Binary alloy on the hcp lattice, with V₁, V₁′, V₂ and W

The infinite hcp lattice consists of the integer points (x, y, z) with x − y ≡ 0 mod 3 for even z and x − y ≡ 1 mod 3 for odd z, with metric R² = x² + xy + y² + 2z². Each site has an occupation n = 0 or 1, and H = Σ V nᵢnⱼ + Σ W nᵢnⱼnₖ, counting each pair once, with couplings labelled by symmetry class. A solute atom has n = 1, and a host atom n = 0. W acts on every image of the equilateral triangle (0,0,0), (1,1,0), (1,0,1) (6 per site).

class | R² | example | pairs per site
1 | 3 | (0,0,0) to (1,1,0), Δz = 0 | 3
1′ | 3 | (0,0,0) to (1,0,1), Δz = ±1 | 3
2 | 6 | (0,0,0) to (0,2,1) | 3

Bound the least energy per site E₀ at each concentration θ from 0 to 1, for (V₁, V₁′, V₂, W) = (10, −4, 1, 3), (6, 3, 1, 1), (12, −4, 9, 2), (12, −7, 7, 4) and (6, 5, −1, 2).

With spatial averages θ = ⟨n⟩, P = ⟨nᵢnⱼ⟩ and T = ⟨nᵢnⱼnₖ⟩, the energy per site is E = 3V₁P₁ + 3V₁′P₁′ + 3V₂P₂ + 6WT. An inequality that holds in every state of a small cluster can be averaged over all the cluster's symmetry images. That makes it a linear constraint on these moments in any configuration, periodic or not. Below, a, b, c, … are the values on a cluster's sites, in order, and brackets give the classes of their pairs. Coexisting domains of two structures attain the chord between their points (θ, E). Kanamori's method proves a chord to be E₀ by writing E minus the chord as a sum of nonnegative terms.

For (10, −4, 1, 3), E = 30P₁ − 12P₁′ + 3P₂ + 18T. A search of periodic cells suggests these structures, with moments (θ, P₁, P₁′, P₂, T):
I: the pure host; (0, 0, 0, 0, 0); E = 0
II: solute atoms only at (0,0,0), (2,1,1), with periods (0,0,2), (2,2,0), (−2,4,0) (8-site cell, space group Cmcm); (1/4, 0, 1/12, 0, 0); E = −1
III: solute atoms only where x + y ≡ 0 mod 3 (6-site cell, space group Cmcm); (1/3, 0, 1/9, 1/9, 0); E = −1
IV: solute atoms only where x + y + z ≡ 0 mod 2 (4-site cell, space group Pmmn); (1/2, 1/6, 1/3, 0, 1/6); E = 4
V: host atoms only where x ≡ 0 mod 3 (6-site cell, space group Cmcm); (2/3, 1/3, 4/9, 4/9, 2/9); E = 10
VI: host atoms only where y + 2z ≡ 0 mod 4 (8-site cell, space group Pmmn); (3/4, 1/2, 1/2, 2/3, 1/4); E = 31/2
VII: host atoms only where 2x + 3z ≡ 0 mod 6 (6-site cell, space group P-62m); (5/6, 2/3, 2/3, 2/3, 1/2); E = 23
VIII: the pure solute; (1, 1, 1, 1, 1); E = 39

On the regular tetrahedron a (2,−1,0), b (0,0,0), c (1,1,0), d (1,0,1) [ad, bd, cd in class 1′; abd, acd, bcd in T], L₁ = ⟨abcd + d(1−a)(1−b)(1−c)⟩ = θ − 3P₁′ + 3T ≥ 0.
Chord I–II is exact, as E + 4θ = 4L₁ + 30P₁ + 3P₂ + 6T ≥ 0.
On the regular octahedron a (0,0,0), b (1,1,0), c (−1,2,0), d (1,0,1), e (−1,1,1), f (0,2,1) [ab, ac, bc, de, df, ef in class 1; ad, ae, bd, bf, ce, cf in 1′; af, be, cd in 2], the integer N = a+b+c+d+e+f has ⟨N⟩ = 6θ and ⟨N²⟩ = 6θ + 12P₁ + 12P₁′ + 6P₂, so (N−1)(N−2) ≥ 0 gives L₂ = 1 − 6θ + 6P₁ + 6P₁′ + 3P₂ ≥ 0.
Chord II–III is exact, as E + 1 = 6L₁ + L₂ + 24P₁ ≥ 0.
On (0,0,0), (1,1,0), (−1,2,0) [all pairs in class 1], (a+b+c−1)(a+b+c−2) ≥ 0 gives L₃ = 1 − 3θ + 3P₁ ≥ 0.
On the sites of L₂, N = a+b+c+d+e+f has ⟨N⟩ = 6θ and ⟨N²⟩ = 6θ + 12P₁ + 12P₁′ + 6P₂, so (N−2)(N−3) ≥ 0 gives L₄ = 1 − 4θ + 2P₁ + 2P₁′ + P₂ ≥ 0.
Chord III–IV is exact, as E − (30θ − 11) = 6L₁ + 8L₃ + 3L₄ ≥ 0.
On the sites of L₂, N = a+b+c+d+e+f has ⟨N⟩ = 6θ and ⟨N²⟩ = 6θ + 12P₁ + 12P₁′ + 6P₂, so (N−3)(N−4) ≥ 0 gives L₅ = 2 − 6θ + 2P₁ + 2P₁′ + P₂ ≥ 0.
Chord IV–V is exact, as E − (36θ − 14) = 6L₁ + 8L₃ + 3L₅ ≥ 0.
On (0,0,0), (1,1,0) [in class 1], L₆ = ⟨(1−a)(1−b)⟩ = 1 − 2θ + P₁ ≥ 0.
On the sites of L₂, N = a+b+c+d+e+f has ⟨N⟩ = 6θ and ⟨N²⟩ = 6θ + 12P₁ + 12P₁′ + 6P₂, so (N−4)(N−5) ≥ 0 gives L₇ = 10 − 24θ + 6P₁ + 6P₁′ + 3P₂ ≥ 0.
Chord V–VI is exact, as E − (66θ − 34) = 6L₁ + 24L₆ + L₇ ≥ 0.
On (0,0,0), (1,1,0), (1,0,1) [ab in 1; ac, bc in 1′; abc in T], ⟨a(1−b)(1−c) + b(1−a)(1−c)⟩ = 2θ − 2P₁ − 2P₁′ + 2T, so L₈ = θ − P₁ − P₁′ + T ≥ 0.
Chord VI–VII is exact, as E − (90θ − 52) = 42L₆ + L₇ + 18L₈ ≥ 0.
On (0,0,0), (0,2,1) [in class 2], L₉ = ⟨(1−a)(1−b)⟩ = 1 − 2θ + P₂ ≥ 0.
On (0,0,0), (1,0,1) [in class 1′], L₁₀ = ⟨(1−a)(1−b)⟩ = 1 − 2θ + P₁′ ≥ 0.
Chord VII–VIII is exact, as E − (96θ − 57) = 48L₆ + 18L₈ + 3L₉ + 6L₁₀ ≥ 0.

The formation energies E − 39θ are −43/4 (II), −14 (III), −31/2 (IV), −16 (V), −55/4 (VI) and −19/2 (VII). A linear program at fixed θ also bounds E₀, starting from the range that the one-site moment leaves each term alone (Fréchet's inequalities). The table gives its bound at the θ of II, III, IV, V, VI and VII as larger clusters are admitted, and the worst gap there, relative to the 14/3 by which V beats a random arrangement with the same θ, which has E = 44/3.

θ | 1/4 | 1/3 | 1/2 | 2/3 | 3/4 | 5/6 | gap
each term alone (Fréchet) | −3 | −4 | −6 | 3 | 12 | 21 | 214%
plus L on ≤ 3 sites | −3 | −4 | 1 | 7 | 15 | 23 | 64%
plus L on ≤ 4 sites | −1 | −4/3 | 3 | 9 | 15 | 23 | 21%
plus L on ≤ 6 sites | −1 | −1 | 4 | 10 | 31/2 | 23 | 0

For (6, 3, 1, 1), E = 18P₁ + 9P₁′ + 3P₂ + 6T. The candidates are:
I: θ = 0, E = 0
IX: solute atoms only where 2x + 3z ≡ 1 mod 6 (6-site cell, space group P-62m); (1/6, 0, 0, 0, 0); E = 0
X: solute atoms only where y + 2z ≡ 0 mod 4 (8-site cell, space group Pmmn); (1/4, 0, 0, 1/6, 0); E = 1/2
III: θ = 1/3, E = 4/3
XI: solute atoms only where y + 2z ≡ 0, 1 mod 4 (8-site cell, space group Pnma); (1/2, 1/6, 1/6, 1/3, 0); E = 11/2
V: θ = 2/3, E = 38/3
VI: θ = 3/4, E = 17
VII: θ = 5/6, E = 23
VIII: θ = 1, E = 36

Chord I–IX is exact, as E = 18P₁ + 9P₁′ + 3P₂ + 6T ≥ 0.
Chord IX–X is exact, as E − (6θ − 1) = L₂ + 12P₁ + 3P₁′ + 6T ≥ 0.
On the regular tetrahedron a (2,−1,0), b (0,0,0), c (1,1,0), d (1,0,1) [ab, ac, bc in 1; ad, bd, cd in 1′], N = a+b+c+d has ⟨N⟩ = 4θ and ⟨N²⟩ = 4θ + 6P₁ + 6P₁′, so (N−1)(N−2) ≥ 0 gives L₁₁ = 1 − 4θ + 3P₁ + 3P₁′ ≥ 0.
Chord X–III is exact, as E − (10θ − 2) = L₂ + L₁₁ + 9P₁ + 6T ≥ 0.
Chord III–XI is exact, as E − (25θ − 7) = 3L₃ + 3L₄ + L₁₁ + 6T ≥ 0.
On the sites of L₈, L₁₂ = ⟨(1−a)(1−b)(1−c)⟩ = 1 − 3θ + P₁ + 2P₁′ − T ≥ 0.
Chord XI–V is exact, as E − (43θ − 16) = 5L₁ + L₃ + 3L₅ + 9L₁₂ ≥ 0.
Chord V–VI is exact, as E − (52θ − 22) = 5L₁ + 3L₆ + L₇ + 9L₁₂ ≥ 0.
Chord VI–VII is exact, as E − (72θ − 37) = 18L₆ + L₇ + 6L₈ + 9L₁₀ ≥ 0.
Chord VII–VIII is exact, as E − (78θ − 42) = 24L₆ + 6L₈ + 3L₉ + 15L₁₀ ≥ 0.
The formation energies E − 36θ are −6 (IX), −17/2 (X), −32/3 (III), −25/2 (XI), −34/3 (V), −10 (VI) and −7 (VII). At θ = 1/2 the linear program's bound, with Fréchet's inequalities always kept, drops from 11/2 to 5 without L₃. No other single L matters there.

For (12, −4, 9, 2), E = 36P₁ − 12P₁′ + 27P₂ + 12T. The candidates are:
I: θ = 0, E = 0
II: θ = 1/4, E = −1
IV: θ = 1/2, E = 4
XII: host atoms only at (0,0,0), (2,1,1), with periods (0,0,2), (2,2,0), (−2,4,0) (8-site cell, space group Cmcm); (3/4, 1/2, 7/12, 1/2, 5/12); E = 59/2
VII: θ = 5/6, E = 40
VIII: θ = 1, E = 63

Chord I–II is exact, as E + 4θ = 4L₁ + 36P₁ + 27P₂ ≥ 0.
On the regular octahedron a (0,0,0), b (1,1,0), c (−1,2,0), d (1,0,1), e (−1,1,1), f (0,2,1), add these lines, whose means follow the arrows:
  −(a + b + c + d + e + f) → −6θ
  ab + ac + bc + de + df + ef → 6P₁
  ad + ae + bd + bf + ce + cf → 6P₁′
  af + be + cd → 3P₂
  −(abd + ace + ade + bcf + bdf + cef) → −6T
Over 2⁶ states the least sum is −1, so L₁₃ = 1 − 6θ + 6P₁ + 6P₁′ + 3P₂ − 6T ≥ 0.
Chord II–IV is exact, as E − (20θ − 6) = 16L₁ + 6L₁₃ + 9P₂ ≥ 0.
On the regular tetrahedron a (2,−1,0), b (0,0,0), c (1,1,0), d (1,0,1) [ab, ac, bc in 1; ad, bd, cd in 1′; abd, acd, bcd in T], L₁₄ = ⟨abc(1−d) + (1−a)(1−b)(1−c)(1−d)⟩ = 1 − 4θ + 3P₁ + 3P₁′ − 3T ≥ 0.
On the sites of L₁₃, add:
  −(a + b + c + d + e + f) → −6θ
  −(ad + ae + bd + bf + ce + cf) → −6P₁′
  af + be + cd → 3P₂
  abd + ace + ade + bcf + bdf + cef → 6T
Over 2⁶ states the least sum is −4, so L₁₅ = 4 − 6θ − 6P₁′ + 3P₂ + 6T ≥ 0.
Chord IV–XII is exact, as E − (102θ − 47) = 3L₉ + 12L₁₄ + 8L₁₅ ≥ 0.
Chord XII–VII is exact, as E − (126θ − 65) = 36L₆ + 21L₉ + 2L₁₅ ≥ 0.
Chord VII–VIII is exact, as E − (138θ − 75) = 48L₆ + 12L₈ + 27L₉ ≥ 0.
The formation energies E − 63θ are −67/4 (II), −55/2 (IV), −71/4 (XII) and −25/2 (VII).

For (12, −7, 7, 4), E = 36P₁ − 21P₁′ + 21P₂ + 24T. The candidates are:
I: θ = 0, E = 0
II: θ = 1/4, E = −7/4
XIII: solute atoms only where x + y + 3z ≡ 0, 2 mod 6 (12-site cell, space group Pmmn); (1/3, 1/18, 1/9, 0, 0); E = −1/3
IV: θ = 1/2, E = 3
V: θ = 2/3, E = 52/3
XII: θ = 3/4, E = 105/4
VII: θ = 5/6, E = 36
VIII: θ = 1, E = 60

Chord I–II is exact, as E + 7θ = 7L₁ + 36P₁ + 21P₂ + 3T ≥ 0.
Chord II–XIII is exact, as E − (17θ − 6) = 19L₁ + (1/2)L₂ + (11/2)L₁₃ + 3P₂ ≥ 0.
Chord XIII–IV is exact, as E − (20θ − 7) = 19L₁ + (3/2)L₄ + (11/2)L₁₃ + 3P₂ ≥ 0.
Chord IV–V is exact, as E − (86θ − 40) = 6L₃ + (3/2)L₅ + 5L₁₄ + (13/2)L₁₅ ≥ 0.
Chord V–XII is exact, as E − (107θ − 54) = 18L₆ + (1/2)L₇ + 5L₁₄ + (13/2)L₁₅ ≥ 0.
Chord XII–VII is exact, as E − (117θ − 123/2) = 33L₆ + (1/2)L₇ + (15/2)L₉ + 4L₁₅ ≥ 0.
Chord VII–VIII is exact, as E − (144θ − 84) = 60L₆ + 24L₈ + 21L₉ + 3L₁₀ ≥ 0.
The formation energies E − 60θ are −67/4 (II), −61/3 (XIII), −27 (IV), −68/3 (V), −75/4 (XII) and −14 (VII).

For (6, 5, −1, 2), E = 18P₁ + 15P₁′ − 3P₂ + 12T. The candidates are:
I: θ = 0, E = 0
XIV: solute atoms only at (0,0,0), (0,2,1), with periods (0,0,2), (2,2,0), (−2,4,0) (8-site cell, D0₁₉ order); (1/4, 0, 0, 1/4, 0); E = −3/4
XV: solute atoms only where x + y ≡ 0 mod 2 (4-site cell, B19 order); (1/2, 1/6, 1/6, 1/2, 0); E = 4
XVI: host atoms only at (0,0,0), (2,2,0), (1,4,0), (4,0,1), (5,1,1), (0,2,1), with periods (0,0,2), (3,3,0), (−3,6,0) (18-site cell, space group P6₃/mmc); (2/3, 4/9, 1/3, 5/9, 1/9); E = 38/3
XVII: host atoms only at (0,0,0), (0,2,1), with periods (0,0,2), (2,2,0), (−2,4,0) (8-site cell, D0₁₉ order); (3/4, 1/2, 1/2, 3/4, 1/4); E = 69/4
VIII: θ = 1, E = 42

On (0,0,0), (1,1,0), (0,2,1) [ab in 1; bc in 1′; ac in 2], (b+c−a)(b+c−a−1) ≥ 0 gives L₁₆ = θ − P₁ + P₁′ − P₂ ≥ 0.
Chord I–XIV is exact, as E + 3θ = 3L₁₆ + 21P₁ + 12P₁′ + 12T ≥ 0.
On the sites of L₁₆, (a+b−c)(a+b−c−1) ≥ 0 gives L₁₇ = θ + P₁ − P₁′ − P₂ ≥ 0.
Chord XIV–XV is exact, as E − (19θ − 11/2) = (11/2)L₁₁ + (3/4)L₁₆ + (9/4)L₁₇ + 12T ≥ 0.
On a (2,−1,0), b (0,0,0), c (3,0,0), d (1,1,0), e (−1,2,0), f (2,2,0), g (0,3,0), k (1,0,1), l (2,1,1), m (0,2,1), add:
  4(k + l + m) + 3(a + b + c + e + f + g) → 30θ
  −2(kl + km + lm) − 6(ac + be + fg) → −24P₁
  −4(dk + dl + dm) → −12P₁′
  −3(al + bm + ck + ek + fm + gl) → −18P₂
  6(abk + cfl + egm) + 3(adk + bdk + cdl + dem + dfl + dgm) + 2(dkl + dkm + dlm) → 42T
Over 2¹⁰ states the least sum is 0, so L₁₈ = 5θ − 4P₁ − 2P₁′ − 3P₂ + 7T ≥ 0.
Chord XV–XVI is exact, as E − (52θ − 22) = 9L₁ + 22L₁₂ + L₁₈ ≥ 0.
Chord XVI–XVII is exact, as E − (55θ − 24) = 11L₁ + 3L₁₀ + 21L₁₂ + 3L₁₆ ≥ 0.
Chord XVII–VIII is exact, as E − (99θ − 57) = 33L₆ + 12L₈ + 24L₁₀ + 3L₁₆ ≥ 0.
The formation energies E − 42θ are −45/4 (XIV), −17 (XV), −46/3 (XVI) and −57/4 (XVII).

The searches whose results were kept took 2 s.